What an optimal P, Q and G certificate looks like

Example 1: Sc(O)H (singlet), in def2-SVP

Sc(O)H, bent to 120°. Its nuclei are fixed at these points, in Å:
Sc 0.104 −0.392 0
O −0.11 1.214 0
H −1.306 −1.478 0
We keep 10 electrons in 40 localized RHF/def2-SVP orbitals, and freeze 20 core electrons. Filled in Hartree–Fock: 1 = σ(Sc–O), 2 = πz(Sc–O), 3 = π(Sc–O), 4 = σ(Sc–H), 5 = sp(O). Empty: 6 = sd(Sc), 7 = dxz(Sc), 8 = d(Sc), 9 = πz*(Sc–O), 10 = σ*(Sc–O), 11 = σ*(Sc–H). Outer (empty, and beyond the valence shells): 12–27 = s, px, py, pz, dxy, dyz, dz², dxz, dx²−y², f−3, f−2, f−1, f+0, f+1, f+2, f+3 on Sc; 28–36 = s, px, py, pz, dxy, dyz, dz², dxz, dx²−y² on O; 37–40 = s, px, py, pz on H.

H is the Hamiltonian in these orbitals, defined by its integrals rounded to doubles, and E₀ is its lowest singlet energy, in this finite basis and not the continuum. Energies are in millihartree, measured from the Hartree–Fock energy, rounded to −835.01876 hartree. Hartree–Fock means the solution that our iterations reach, which need not be the lowest. Bounds are proved, rounding errors included, and other numbers are only computed. The bounds are rounded outwards, and the windows between them come from the printed numbers. A solve can stop short of its optimum, usually by under 0.1 millihartree, so two solves of the same program can differ slightly.

A lower bound L comes from a semidefinite program that writes H − L as a sum of squares, plus terms that vanish at this electron number and spin. The P, Q and G conditions supply the squares O†O in which O is a sum of terms a_p a_q (P), of terms a†_p a†_q (Q), or of terms a†_p a_q and a constant (G).

An upper bound comes from a trial state, for which we try two or more choices of orbitals and starting point, suggested by a rough solve of a larger program that also has squares of cubic operators, and keep the most promising. Apart from the bound, we compute the state's second-order perturbation correction, from a random sample of its terms if there are too many to sum.

A selected-CI trial state of about 1 million determinants in natural orbitals gives E₀ ≤ −290.1, and second-order perturbation theory would lower its energy by 1.7. P, Q and G give E₀ ≥ −339.3, so the window between the bounds is 49.2 wide.

Each condition splits into blocks by the spin of O. Singlet P has the terms b(p,q) = (a_p↑ a_q↓ + a_q↑ a_p↓)/√2 and b(p,p) = a_p↑ a_p↓, and singlet Q has their adjoints. Singlet G has e(p,q) = (a†_p↑ a_q↑ + a†_p↓ a_q↓)/√2. For a triplet block we show one spin component, which carries the weight of all three. Every term of G has its Hartree–Fock mean subtracted. A block's weight is the sum of its squared coefficients, its rank counts its orthogonal squares that weigh over 1 millihartree, and its slack is the mean of its squares in the trial state. The slacks add up to the window, apart from rounding. A spin multiplet of squares counts once in the rank, and in full in the weight.
block | rank | weight | slack
singlet P | 621 | 82000 | 9.24
triplet P | 553 | 180000 | 9.65
singlet Q | 11 | 730 | 1.78
triplet Q | 0 | under 1 | 0.00
singlet G | 176 | 53000 | 20.82
triplet G | 116 | 27000 | 7.64

Let Z be a block's Gram matrix, so that its squares sum to Σ Z_AB A†B over its terms A and B. A term's weight is Z_AA. Completing the square on A splits off Z_AA O†O, with O = Σ_B (Z_AB/Z_AA) B. The bound is tight only if O nearly annihilates the ground state. If Hartree–Fock dominates that state, O is built mostly of terms that annihilate Hartree–Fock, and uses the other terms X to cancel what correlation leaves. If X is nearly orthogonal to the rest of those, its best coefficient is about −Σ_B c_B ⟨X†B⟩/⟨X†X⟩, where the c_B are the coefficients of the terms that annihilate Hartree–Fock. Below, means are in the trial state, in thousandths.

Singlet P. Here are some of its heaviest terms.
term | orbitals | weight
b(40,40) | outer pz(H) | 820
b(39,39) | outer py(H) | 710
b(38,38) | outer px(H) | 610
b(35,35) | outer dxz(O) | 550
b(33,33) | outer dyz(O) | 540
b(34,34) | outer dz²(O) | 540
b(32,32) | outer dxy(O) | 530
b(36,36) | outer dx²−y²(O) | 520

Complete the square on b(40,40). The largest term of O that doesn't annihilate Hartree–Fock is X = b(4,4), for σ(Sc–H), with ⟨X†X⟩ = 974. The largest that do are these.
term B | orbitals | coefficient | ⟨B†B⟩ | ⟨X†B⟩
b(40,40) | outer pz(H) | 1.00 | 0.68 | −26
b(39,39) | outer py(H) | 0.24 | 0.67 | −25
b(37,4) | outer s(H) and σ(Sc–H) | −0.20 | 0.74 | −10
b(38,38) | outer px(H) | 0.18 | 0.64 | −25
b(37,37) | outer s(H) | 0.16 | 1.5 | −37
These suggest −(−1.00·26 − 0.24·25 + 0.20·10 − 0.18·25 − 0.16·37)/974 = 0.041 for the coefficient of X, and the certificate has 0.062.
With only the terms that annihilate Hartree–Fock, ⟨O†O⟩ would be 3.5. With all its terms it is 0.02.

Complete the square on b(32,32). The largest term of O that doesn't annihilate Hartree–Fock is X = b(5,5), for sp(O), with ⟨X†X⟩ = 964. The largest that do are these.
term B | orbitals | coefficient | ⟨B†B⟩ | ⟨X†B⟩
b(32,32) | outer dxy(O) | 1.00 | 0.45 | −12
b(36,36) | outer dx²−y²(O) | 0.97 | 0.45 | −12
b(33,33) | outer dyz(O) | 0.33 | 0.44 | −12
b(35,35) | outer dxz(O) | 0.33 | 0.45 | −7
b(29,29) | outer px(O) | 0.11 | 1.1 | −8
b(34,34) | outer dz²(O) | 0.10 | 0.44 | −9
b(30,30) | outer py(O) | 0.10 | 1.1 | −21
These suggest −(−1.00·12 − 0.97·12 − 0.33·12 − 0.33·7 − 0.11·8 − 0.10·9 − 0.10·21)/964 = 0.035 for the coefficient of X, and the certificate has 0.080.
With only the terms that annihilate Hartree–Fock, ⟨O†O⟩ would be 4.8. With all its terms it is 3.2.

Triplet P. Here are some of its heaviest terms.
term | orbitals | weight
a38↑ a4↑ | outer px(H) and σ(Sc–H) | 2500
a39↑ a4↑ | outer py(H) and σ(Sc–H) | 2200
a40↑ a4↑ | outer pz(H) and σ(Sc–H) | 2000
a36↑ a32↑ | outer dx²−y²(O) and outer dxy(O) | 1700
a34↑ a2↑ | outer dz²(O) and πz(Sc–O) | 1500
a32↑ a3↑ | outer dxy(O) and π(Sc–O) | 1300
a36↑ a3↑ | outer dx²−y²(O) and π(Sc–O) | 1300
a33↑ a2↑ | outer dyz(O) and πz(Sc–O) | 1300

Complete the square on a38↑ a4↑. Its largest terms are these.
term B | orbitals | coefficient | ⟨B†B⟩
a38↑ a4↑ | outer px(H) and σ(Sc–H) | 1.00 | 0.057
a38↑ a11↑ | outer px(H) and σ*(Sc–H) | −0.19 | 0.031
a38↑ a37↑ | outer px(H) and outer s(H) | −0.19 | under 0.001
a38↑ a13↑ | outer px(H) and outer px(Sc) | 0.09 | 0.0034
a14↑ a4↑ | outer py(Sc) and σ(Sc–H) | 0.09 | 1.9
With only the terms that annihilate Hartree–Fock, ⟨O†O⟩ would be 0.01. With all its terms it is 0.01.

Complete the square on a36↑ a32↑. The largest term of O that doesn't annihilate Hartree–Fock is X = a3↑ a1↑, for π(Sc–O) and σ(Sc–O), with ⟨X†X⟩ = 945. The largest that do are these.
term B | orbitals | coefficient | ⟨B†B⟩ | ⟨X†B⟩
a36↑ a32↑ | outer dx²−y²(O) and outer dxy(O) | 1.00 | 0.21 | 10
a35↑ a33↑ | outer dxz(O) and outer dyz(O) | 0.50 | 0.055 | 5
a30↑ a29↑ | outer py(O) and outer px(O) | −0.13 | 0.30 | −10
a29↑ a10↑ | outer px(O) and σ*(Sc–O) | −0.06 | 0.25 | −9
a29↑ a21↑ | outer px(O) and outer f−3(Sc) | 0.04 | 0.0025 | 0
These suggest −(1.00·10 + 0.50·5 + 0.13·10 + 0.06·9)/945 = −0.015 for the coefficient of X, and the certificate has −0.018.
With only the terms that annihilate Hartree–Fock, ⟨O†O⟩ would be 0.51. With all its terms it is 0.02.

Singlet Q. Here are some of its heaviest terms.
term | orbitals | weight
b(5,5)† | sp(O) | 120
b(1,1)† | σ(Sc–O) | 97
b(4,4)† | σ(Sc–H) | 87
b(2,2)† | πz(Sc–O) | 76
b(3,3)† | π(Sc–O) | 74
b(5,2)† | sp(O) and πz(Sc–O) | 44
b(5,3)† | sp(O) and π(Sc–O) | 43
b(3,1)† | π(Sc–O) and σ(Sc–O) | 42

Complete the square on b(5,5)†. The largest term of O that doesn't annihilate Hartree–Fock is X = b(10,10)†, for σ*(Sc–O), with ⟨X†X⟩ = 959. The largest that do are these.
term B | orbitals | coefficient | ⟨B†B⟩ | ⟨X†B⟩
b(5,5)† | sp(O) | 1.00 | 6.3 | −23
b(2,2)† | πz(Sc–O) | 0.45 | 11.3 | −7
b(3,3)† | π(Sc–O) | 0.44 | 10.8 | −8
b(1,1)† | σ(Sc–O) | 0.27 | 7.8 | −60
b(10,1)† | σ*(Sc–O) and σ(Sc–O) | −0.16 | 27.5 | −20
These suggest −(−1.00·23 − 0.45·7 − 0.44·8 − 0.27·60 + 0.16·20)/959 = 0.044 for the coefficient of X, and the certificate has 0.058.
With only the terms that annihilate Hartree–Fock, ⟨O†O⟩ would be 19.1. With all its terms it is 4.9.

Singlet G. Here are some of its heaviest terms.
term | orbitals | weight
e(4,38) | outer px(H) → σ(Sc–H) | 1100
e(4,39) | outer py(H) → σ(Sc–H) | 1000
e(4,40) | outer pz(H) → σ(Sc–H) | 880
e(2,34) | outer dz²(O) → πz(Sc–O) | 850
e(3,36) | outer dx²−y²(O) → π(Sc–O) | 750
e(3,32) | outer dxy(O) → π(Sc–O) | 740
e(3,35) | outer dxz(O) → π(Sc–O) | 740
e(2,33) | outer dyz(O) → πz(Sc–O) | 730

Complete the square on e(4,38). The largest term of O that doesn't annihilate Hartree–Fock is X = e(38,4), for σ(Sc–H) → outer px(H), with ⟨X†X⟩ = 978. The largest that do are these.
term B | orbitals | coefficient | ⟨B†B⟩ | ⟨X†B⟩
e(4,38) | outer px(H) → σ(Sc–H) | 1.00 | 1.3 | −25
e(37,38) | outer px(H) → outer s(H) | −0.22 | 1.3 | 0
e(11,38) | outer px(H) → σ*(Sc–H) | −0.18 | 1.2 | 0
e(38,37) | outer s(H) → outer px(H) | 0.11 | 3.4 | −8
e(4,39) | outer py(H) → σ(Sc–H) | 0.10 | 1.2 | 0
These suggest −(−1.00·25 − 0.11·8)/978 = 0.026 for the coefficient of X, and the certificate has 0.029.
With only the terms that annihilate Hartree–Fock, ⟨O†O⟩ would be 1.7. With all its terms it is 0.05.

Complete the square on e(3,35). The largest term of O that doesn't annihilate Hartree–Fock is X = e(34,2), for πz(Sc–O) → outer dz²(O), with ⟨X†X⟩ = 966. The largest that do are these.
term B | orbitals | coefficient | ⟨B†B⟩ | ⟨X†B⟩
e(3,35) | outer dxz(O) → π(Sc–O) | 1.00 | 1.4 | −21
e(2,34) | outer dz²(O) → πz(Sc–O) | 0.94 | 1.9 | −16
e(1,33) | outer dyz(O) → σ(Sc–O) | −0.49 | 0.81 | 15
e(5,33) | outer dyz(O) → sp(O) | 0.46 | 0.75 | −14
e(2,36) | outer dx²−y²(O) → πz(Sc–O) | −0.26 | 0.13 | 0
e(5,9) | πz*(Sc–O) → sp(O) | −0.19 | 2.4 | 16
e(5,2) | πz(Sc–O) → sp(O) | 0.19 | 20.2 | 0
e(1,31) | outer pz(O) → σ(Sc–O) | −0.18 | 0.41 | 7
These suggest −(−1.00·21 − 0.94·16 − 0.49·15 − 0.46·14 − 0.19·16 − 0.18·7)/966 = 0.056 for the coefficient of X, and the certificate has 0.073.
With only the terms that annihilate Hartree–Fock, ⟨O†O⟩ would be 14.1. With all its terms it is 1.1.

Triplet G. Here are some of its heaviest terms.
term | orbitals | weight
a†4↓ a38↑ | outer px(H) → σ(Sc–H) | 890
a†4↓ a40↑ | outer pz(H) → σ(Sc–H) | 800
a†4↓ a39↑ | outer py(H) → σ(Sc–H) | 750
a†2↓ a34↑ | outer dz²(O) → πz(Sc–O) | 610
a†3↓ a32↑ | outer dxy(O) → π(Sc–O) | 520
a†2↓ a33↑ | outer dyz(O) → πz(Sc–O) | 510
a†3↓ a36↑ | outer dx²−y²(O) → π(Sc–O) | 500
a†2↓ a35↑ | outer dxz(O) → πz(Sc–O) | 490

Complete the square on a†4↓ a38↑. The largest term of O that doesn't annihilate Hartree–Fock is X = a†38↓ a4↑, for σ(Sc–H) → outer px(H), with ⟨X†X⟩ = 977. The largest that do are these.
term B | orbitals | coefficient | ⟨B†B⟩ | ⟨X†B⟩
a†4↓ a38↑ | outer px(H) → σ(Sc–H) | 1.00 | 1.0 | 25
a†4↓ a13↑ | outer px(Sc) → σ(Sc–H) | 0.14 | 0.97 | −2
a†4↓ a37↑ | outer s(H) → σ(Sc–H) | 0.12 | 2.7 | −10
a†4↓ a14↑ | outer py(Sc) → σ(Sc–H) | 0.11 | 1.1 | −6
a†4↓ a16↑ | outer dxy(Sc) → σ(Sc–H) | −0.08 | 0.10 | 3
a†4↓ a39↑ | outer py(H) → σ(Sc–H) | 0.06 | 1.1 | 0
a†11↓ a38↑ | outer px(H) → σ*(Sc–H) | −0.05 | 1.1 | 0
These suggest −(1.00·25 − 0.14·2 − 0.12·10 − 0.11·6 − 0.08·3)/977 = −0.023 for the coefficient of X, and the certificate has −0.023.
With only the terms that annihilate Hartree–Fock, ⟨O†O⟩ would be 0.72. With all its terms it is 0.02.

Complete the square on a†3↓ a36↑. The largest term of O that doesn't annihilate Hartree–Fock is X = a†36↓ a3↑, for π(Sc–O) → outer dx²−y²(O), with ⟨X†X⟩ = 965. The largest that do are these.
term B | orbitals | coefficient | ⟨B†B⟩ | ⟨X†B⟩
a†3↓ a36↑ | outer dx²−y²(O) → π(Sc–O) | 1.00 | 0.41 | 13
a†2↓ a35↑ | outer dxz(O) → πz(Sc–O) | 0.86 | 0.40 | 2
a†1↓ a32↑ | outer dxy(O) → σ(Sc–O) | −0.65 | 0.33 | 5
a†5↓ a32↑ | outer dxy(O) → sp(O) | 0.62 | 0.50 | −5
a†3↓ a34↑ | outer dz²(O) → π(Sc–O) | −0.41 | 0.31 | −6
These suggest −(1.00·13 + 0.86·2 − 0.65·5 − 0.62·5 + 0.41·6)/965 = −0.011 for the coefficient of X, and the certificate has −0.023.
With only the terms that annihilate Hartree–Fock, ⟨O†O⟩ would be 2.7. With all its terms it is 1.2.

Example 2: formyl fluoride with the three bonds at C each 8° out of plane, in 6-311G

The definitions and methods carry over from above, with every symbol now referring to this example.

Formyl fluoride (CHFO, SMILES O=CF), with the three bonds at C each 8° out of plane. Its nuclei are fixed at these points, in Å:
O −0.024 −0.249 −1.108
C 0.085 0.387 −0.131
F −0.015 −0.197 1.072
H −0.188 1.443 −0.002
We keep 18 electrons in 39 localized RHF/6-311G orbitals, and freeze 6 core electrons. Filled in Hartree–Fock: 1 = sp(O), 2 = p(O), 3 = σ(O–C), 4 = π(O–C), 5 = σ(C–F), 6 = σ(C–H), 7 = sp(F), 8 = p(F), 9 = p′(F). Empty: 10 = σ*(O–C), 11 = π*(O–C), 12 = σ*(C–F), 13 = σ*(C–H). Outer (empty, and beyond the valence shells): 14–21 = s, s′, px, py, pz, px′, py′, pz′ on O; 22–29 = s, s′, px, py, pz, px′, py′, pz′ on C; 30–37 = s, s′, px, py, pz, px′, py′, pz′ on F; 38–39 = s, s′ on H.

Energies are in millihartree, measured from the Hartree–Fock energy, rounded to −212.70424 hartree.

A selected-CI trial state of about 1 million determinants in localized orbitals gives E₀ ≤ −373.8, and second-order perturbation theory would lower its energy by 5.4. P, Q and G give E₀ ≥ −474.4, so the window between the bounds is 100.6 wide.

block | rank | weight | slack
singlet P | 468 | 190000 | 9.53
triplet P | 342 | 320000 | 11.41
singlet Q | 29 | 3100 | 5.80
triplet Q | 9 | 1200 | 2.08
singlet G | 333 | 200000 | 55.06
triplet G | 223 | 200000 | 16.64

Singlet P. Here are some of its heaviest terms.
term | orbitals | weight
b(31,31) | outer s′(F) | 20000
b(15,15) | outer s′(O) | 15000
b(23,23) | outer s′(C) | 7800
b(31,7) | outer s′(F) and sp(F) | 4500
b(31,9) | outer s′(F) and p′(F) | 2800
b(35,31) | outer px′(F) and outer s′(F) | 2800
b(31,5) | outer s′(F) and σ(C–F) | 2800
b(31,8) | outer s′(F) and p(F) | 2700

Complete the square on b(31,31). Its largest terms are these.
term B | orbitals | coefficient | ⟨B†B⟩
b(31,31) | outer s′(F) | 1.00 | under 0.001
b(31,12) | outer s′(F) and σ*(C–F) | −0.04 | 0.0042
b(31,30) | outer s′(F) and outer s(F) | −0.04 | 0.0092
With only the terms that annihilate Hartree–Fock, ⟨O†O⟩ would be 0.00. With all its terms it is 0.00.

Complete the square on b(15,15). Its largest terms are these.
term B | orbitals | coefficient | ⟨B†B⟩
b(15,15) | outer s′(O) | 1.00 | 0.0018
b(15,14) | outer s′(O) and outer s(O) | 0.11 | 0.036
b(15,10) | outer s′(O) and σ*(O–C) | −0.05 | 0.011
With only the terms that annihilate Hartree–Fock, ⟨O†O⟩ would be 0.00. With all its terms it is 0.00.

Triplet P. Here are some of its heaviest terms.
term | orbitals | weight
a31↑ a7↑ | outer s′(F) and sp(F) | 31000
a15↑ a1↑ | outer s′(O) and sp(O) | 19000
a31↑ a5↑ | outer s′(F) and σ(C–F) | 13000
a15↑ a3↑ | outer s′(O) and σ(O–C) | 12000
a31↑ a9↑ | outer s′(F) and p′(F) | 9300
a31↑ a8↑ | outer s′(F) and p(F) | 8800
a23↑ a6↑ | outer s′(C) and σ(C–H) | 7900
a36↑ a31↑ | outer py′(F) and outer s′(F) | 7000

Complete the square on a31↑ a7↑. Its largest terms are these.
term B | orbitals | coefficient | ⟨B†B⟩
a31↑ a7↑ | outer s′(F) and sp(F) | 1.00 | 0.0062
a31↑ a5↑ | outer s′(F) and σ(C–F) | 0.32 | 0.025
a30↑ a7↑ | outer s(F) and sp(F) | −0.07 | 0.87
a37↑ a7↑ | outer pz′(F) and sp(F) | 0.04 | 0.84
With only the terms that annihilate Hartree–Fock, ⟨O†O⟩ would be 0.00. With all its terms it is 0.00.

Complete the square on a36↑ a31↑. Its largest terms are these.
term B | orbitals | coefficient | ⟨B†B⟩
a36↑ a31↑ | outer py′(F) and outer s′(F) | 1.00 | 0.0011
a33↑ a31↑ | outer py(F) and outer s′(F) | −0.12 | under 0.001
a37↑ a31↑ | outer pz′(F) and outer s′(F) | 0.09 | under 0.001
a31↑ a9↑ | outer s′(F) and p′(F) | 0.06 | 0.025
a34↑ a31↑ | outer pz(F) and outer s′(F) | −0.03 | under 0.001
a36↑ a30↑ | outer py′(F) and outer s(F) | −0.03 | 0.055
With only the terms that annihilate Hartree–Fock, ⟨O†O⟩ would be 0.00. With all its terms it is 0.00.

Singlet Q. Here are some of its heaviest terms.
term | orbitals | weight
b(7,7)† | sp(F) | 350
b(1,1)† | sp(O) | 340
b(6,6)† | σ(C–H) | 230
b(3,3)† | σ(O–C) | 180
b(5,5)† | σ(C–F) | 170
b(8,8)† | p(F) | 160
b(9,9)† | p′(F) | 160
b(9,7)† | p′(F) and sp(F) | 160

Complete the square on b(7,7)†. The largest term of O that doesn't annihilate Hartree–Fock is X = b(12,12)†, for σ*(C–F), with ⟨X†X⟩ = 967. The largest that do are these.
term B | orbitals | coefficient | ⟨B†B⟩ | ⟨X†B⟩
b(7,7)† | sp(F) | 1.00 | 2.0 | −13
b(9,9)† | p′(F) | 0.41 | 2.8 | −11
b(8,8)† | p(F) | 0.39 | 3.6 | −11
b(5,5)† | σ(C–F) | 0.25 | 5.9 | −64
b(12,5)† | σ*(C–F) and σ(C–F) | −0.14 | 12.3 | −1
b(11,8)† | π*(O–C) and p(F) | 0.10 | 14.1 | 1
These suggest −(−1.00·13 − 0.41·11 − 0.39·11 − 0.25·64 + 0.14·1 + 0.10·1)/967 = 0.039 for the coefficient of X, and the certificate has 0.059.
With only the terms that annihilate Hartree–Fock, ⟨O†O⟩ would be 6.7. With all its terms it is 2.2.

Triplet Q. Here are some of its heaviest terms.
term | orbitals | weight
a†12↑ a†5↑ | σ*(C–F) and σ(C–F) | 340
a†10↑ a†3↑ | σ*(O–C) and σ(O–C) | 200
a†11↑ a†4↑ | π*(O–C) and π(O–C) | 96
a†9↑ a†8↑ | p′(F) and p(F) | 88
a†8↑ a†5↑ | p(F) and σ(C–F) | 31
a†30↑ a†7↑ | outer s(F) and sp(F) | 31
a†11↑ a†8↑ | π*(O–C) and p(F) | 29
a†9↑ a†5↑ | p′(F) and σ(C–F) | 27

Complete the square on a†12↑ a†5↑. The largest term of O that doesn't annihilate Hartree–Fock is X = a†32↑ a†11↑, for outer px(F) and π*(O–C), with ⟨X†X⟩ = 956. The largest that do are these.
term B | orbitals | coefficient | ⟨B†B⟩ | ⟨X†B⟩
a†12↑ a†5↑ | σ*(C–F) and σ(C–F) | 1.00 | 3.7 | 0
a†30↑ a†7↑ | outer s(F) and sp(F) | −0.30 | 4.0 | 0
a†11↑ a†8↑ | π*(O–C) and p(F) | −0.29 | 7.1 | −2
a†11↑ a†4↑ | π*(O–C) and π(O–C) | −0.21 | 6.8 | −1
a†12↑ a†7↑ | σ*(C–F) and sp(F) | 0.20 | 5.2 | 0
a†33↑ a†9↑ | outer py(F) and p′(F) | −0.20 | 5.3 | 0
a†10↑ a†3↑ | σ*(O–C) and σ(O–C) | −0.20 | 2.8 | 0
a†30↑ a†5↑ | outer s(F) and σ(C–F) | −0.18 | 13.5 | 0
These suggest −(0.29·2 + 0.21·1)/956 = −0.001 for the coefficient of X, and the certificate has 0.007.
With only the terms that annihilate Hartree–Fock, ⟨O†O⟩ would be 2.6. With all its terms it is 2.5.

Singlet G. Here are some of its heaviest terms.
term | orbitals | weight
e(7,31) | outer s′(F) → sp(F) | 15000
e(1,15) | outer s′(O) → sp(O) | 9400
e(3,15) | outer s′(O) → σ(O–C) | 6000
e(5,31) | outer s′(F) → σ(C–F) | 5900
e(6,23) | outer s′(C) → σ(C–H) | 4000
e(9,31) | outer s′(F) → p′(F) | 3800
e(3,23) | outer s′(C) → σ(O–C) | 3600
e(8,31) | outer s′(F) → p(F) | 3500

Complete the square on e(7,31). The largest term of O that doesn't annihilate Hartree–Fock is X = e(35,8), for p(F) → outer px′(F), with ⟨X†X⟩ = 989. The largest that do are these.
term B | orbitals | coefficient | ⟨B†B⟩ | ⟨X†B⟩
e(7,31) | outer s′(F) → sp(F) | 1.00 | 0.039 | −2
e(5,31) | outer s′(F) → σ(C–F) | 0.34 | 0.0041 | −1
e(8,35) | outer px′(F) → p(F) | 0.10 | 2.7 | −16
e(9,36) | outer py′(F) → p′(F) | 0.09 | 2.4 | −19
e(5,37) | outer pz′(F) → σ(C–F) | −0.08 | 0.78 | 11
e(7,30) | outer s(F) → sp(F) | −0.07 | 4.2 | −18
e(7,37) | outer pz′(F) → sp(F) | 0.06 | 0.57 | −9
e(9,37) | outer pz′(F) → p′(F) | 0.04 | 0.58 | −9
These suggest −(−1.00·2 − 0.34·1 − 0.10·16 − 0.09·19 − 0.08·11 + 0.07·18 − 0.06·9 − 0.04·9)/989 = 0.006 for the coefficient of X, and the certificate has 0.005.
With only the terms that annihilate Hartree–Fock, ⟨O†O⟩ would be 0.11. With all its terms it is 0.01.

Complete the square on e(3,23). Its largest terms are these.
term B | orbitals | coefficient | ⟨B†B⟩
e(3,23) | outer s′(C) → σ(O–C) | 1.00 | 0.034
e(6,23) | outer s′(C) → σ(C–H) | 0.53 | 0.040
e(5,23) | outer s′(C) → σ(C–F) | 0.31 | 0.015
e(1,23) | outer s′(C) → sp(O) | −0.29 | 0.035
e(3,22) | outer s(C) → σ(O–C) | 0.16 | 0.32
e(7,23) | outer s′(C) → sp(F) | −0.15 | 0.013
e(4,27) | outer px′(C) → π(O–C) | −0.12 | 0.15
e(3,29) | outer pz′(C) → σ(O–C) | 0.12 | 0.10
With only the terms that annihilate Hartree–Fock, ⟨O†O⟩ would be 0.14. With all its terms it is 0.02.

Triplet G. Here are some of its heaviest terms.
term | orbitals | weight
a†7↓ a31↑ | outer s′(F) → sp(F) | 20000
a†31↓ a31↑ | outer s′(F) | 13000
a†1↓ a15↑ | outer s′(O) → sp(O) | 11000
a†15↓ a15↑ | outer s′(O) | 9200
a†5↓ a31↑ | outer s′(F) → σ(C–F) | 8700
a†3↓ a15↑ | outer s′(O) → σ(O–C) | 7100
a†9↓ a31↑ | outer s′(F) → p′(F) | 6600
a†8↓ a31↑ | outer s′(F) → p(F) | 6100

Complete the square on a†7↓ a31↑. Its largest terms are these.
term B | orbitals | coefficient | ⟨B†B⟩
a†7↓ a31↑ | outer s′(F) → sp(F) | 1.00 | 0.0076
a†5↓ a31↑ | outer s′(F) → σ(C–F) | 0.29 | 0.0039
a†7↓ a30↑ | outer s(F) → sp(F) | −0.09 | 0.97
a†31↓ a31↑ | outer s′(F) | −0.05 | 0.029
a†8↓ a35↑ | outer px′(F) → p(F) | 0.03 | 0.62
With only the terms that annihilate Hartree–Fock, ⟨O†O⟩ would be 0.00. With all its terms it is 0.00.

Complete the square on a†1↓ a15↑. Its largest terms are these.
term B | orbitals | coefficient | ⟨B†B⟩
a†1↓ a15↑ | outer s′(O) → sp(O) | 1.00 | 0.036
a†3↓ a15↑ | outer s′(O) → σ(O–C) | 0.40 | 0.0084
a†1↓ a14↑ | outer s(O) → sp(O) | 0.15 | 1.1
a†3↓ a14↑ | outer s(O) → σ(O–C) | 0.08 | 0.24
a†15↓ a15↑ | outer s′(O) | 0.05 | 0.10
With only the terms that annihilate Hartree–Fock, ⟨O†O⟩ would be 0.00. With all its terms it is 0.00.